Bosons with frustrated hopping on the Shastry–Sutherland lattice at filling 1/4

Each site of the infinite Shastry–Sutherland lattice (a square lattice with orthogonal diagonals in every second square) holds any number of bosons, n = b†b. A site has 4 square bonds and 1 diagonal bond.
H = Σ_square K_ij + ½ Σ_diagonal K_ij + Σ u_i, with K_ij = b_i†b_j + h.c. and u = 20n(n − 1).
Bound e, the lowest energy per site at mean density ⟨n⟩ = 1/4.

Bounds and percentage ranges are rounded outwards (lower ends down, upper ends up). Gaps and other percentages come from the printed numbers.

Anderson's bound writes H as a sum of overlapping cluster Hamiltonians h, each at least its lowest level. A chemical potential handles the density: replacing u by v = u + 4.5n shifts e by 1.125. Each h conserves N = Σ n, so small N can be diagonalized (levels at or near the minimum are rounded down, to certified floors). For the tail of large N, h is bounded by a sum of one-site floors, since ±K_ij ≤ n_i + n_j.
A square bond has h = K₁₂ + (2/9)(v₁ + v₂). On |0, 2⟩, |1, 1⟩, |2, 0⟩ it is [98/9, √2, 0; √2, 2, √2; 0, √2, 98/9]. For N = 0…2 the lowest levels are 0, −0.0001, 1.571. For whole n the floor is (40/9)n² − (40/9)n ≥ 0 on each end, so h ≥ 0 for all N.
A diagonal bond has 1/2 times the h of a square bond.
So e ≥ −1.125 + 2 × (−0.0001) + 1/2 × (−0.0001) ≥ −1.126.

For the star of bonds around a site, let h be 0.5u + 1.68n at the centre, plus the mean of 0.43u + 1.23n + 2K over its 4 square neighbours, plus 0.07u + 0.13n + 0.25K for its diagonal neighbour. For N = 0…6 the lowest levels are 0, −0.2562, −0.2562, −0.114, 0.18, 0.676, 2.272. For whole n the floor is 10n² − 10.57n ≥ 3n − 3.57 on the centre, 2.15n² − 2.3425n ≥ 3n − 3.1925 on each of 4 tips and 1.4n² − 1.52n ≥ 3n − 3.44 on one tip, so h ≥ 3N − 19.78, which is at least 1.22 from N = 7 on. The stars add up to H with u replaced by u + 3.04n, so e ≥ −0.76 − 0.2562 ≥ −1.017.

Trial states bound e from above. The best Gutzwiller product of one-site states that was found has probabilities P(0), P(1), … ≈ 0.751, 0.249, <0.001, … with |⟨b⟩| = 0.45; its phases are optimized over a 4-site cell. From its unrounded amplitudes, on-site energy 0.02468 and hopping −0.70765 give e ≤ −0.682. Products of clusters of 2 sites, holding 1/4 of the square bonds, give −0.693. Those of 3 sites, holding 1/3 of the square bonds and 2/3 of the diagonal bonds, give −0.696. Those of 4 sites, holding 1/2 of the square bonds and 1/2 of the diagonal bonds, give −0.703.

In the table, a cluster's bonds first have equal weights within a class, each with its share of its ends. Then each u, n and bond gets its own weight. The chemical potential is optimized for every entry. Sectors up to the listed N (lower for a row's smaller clusters) are certified one by one. A star's rim is the bonds among its tips. An asterisk means that the tail's floor is reached, so a higher N could do better. Gaps from the reweighted bounds to −0.703 are relative to T = 0.723, the size of the hopping energy in the cluster product.
clusters | sites | N ≤ | states in the largest sector | e ≥ (equal) | e ≥ (reweighted) | gap | seconds
bonds | 2, 2 | 24 | 25 | −1.126 | −1.126 | 59% | 0.2
pairs of adjacent bonds of one class + diagonal bonds | 3, 2 | 4 | 15 | −1.126 | −1.126 | 59% | 0.05
triangles | 3 | 4 | 15 | −0.901 | −0.876 | 24% | 0.04
4-rings + diagonal bonds | 4, 2 | 5 | 56 | −1.126 | −1.126 | 59% | 0.05
two triangles on one bond | 4 | 5 | 56 | −0.891 | −0.876 | 24% | 0.06
stars | 6 | 7 | 792 | −1.022 | −1.017 | 43% | 0.7
stars with their rims | 6 | 7 | 792 | −0.828 | −0.798* | 13% | 1

For the stars with their rims, leaving the weights of n, of u or of the bonds unoptimized gives −0.814, −0.800 or −0.802. With all weights free, also making equivalent sites agree on every P(n) up to n = 4 adds nothing visible. Thus −0.798 ≤ e ≤ −0.703, and the Gutzwiller bound is too high by 2.9% to 17% of T.

With the hopping scaled by s, using reweighted stars with their rims:
s | e ≥ | Gutzwiller e ≤ | its largest |⟨b⟩|
1/4 | −0.198 | −0.165 | 0.44
1/2 | −0.397 | −0.335 | 0.44
3/4 | −0.597 | −0.507 | 0.45
5/4 | −1.000 (limited by the tail) | −0.861 | 0.45
3/2 | −1.203 | −1.042 | 0.46
2 | −1.612 | −1.411 | 0.46
As e is concave in s, the true hopping energy at s = 1 is at least (−1.612 + 0.703)/1 = −0.909 and at most (−0.703 + 0.198)/0.75 < −0.673.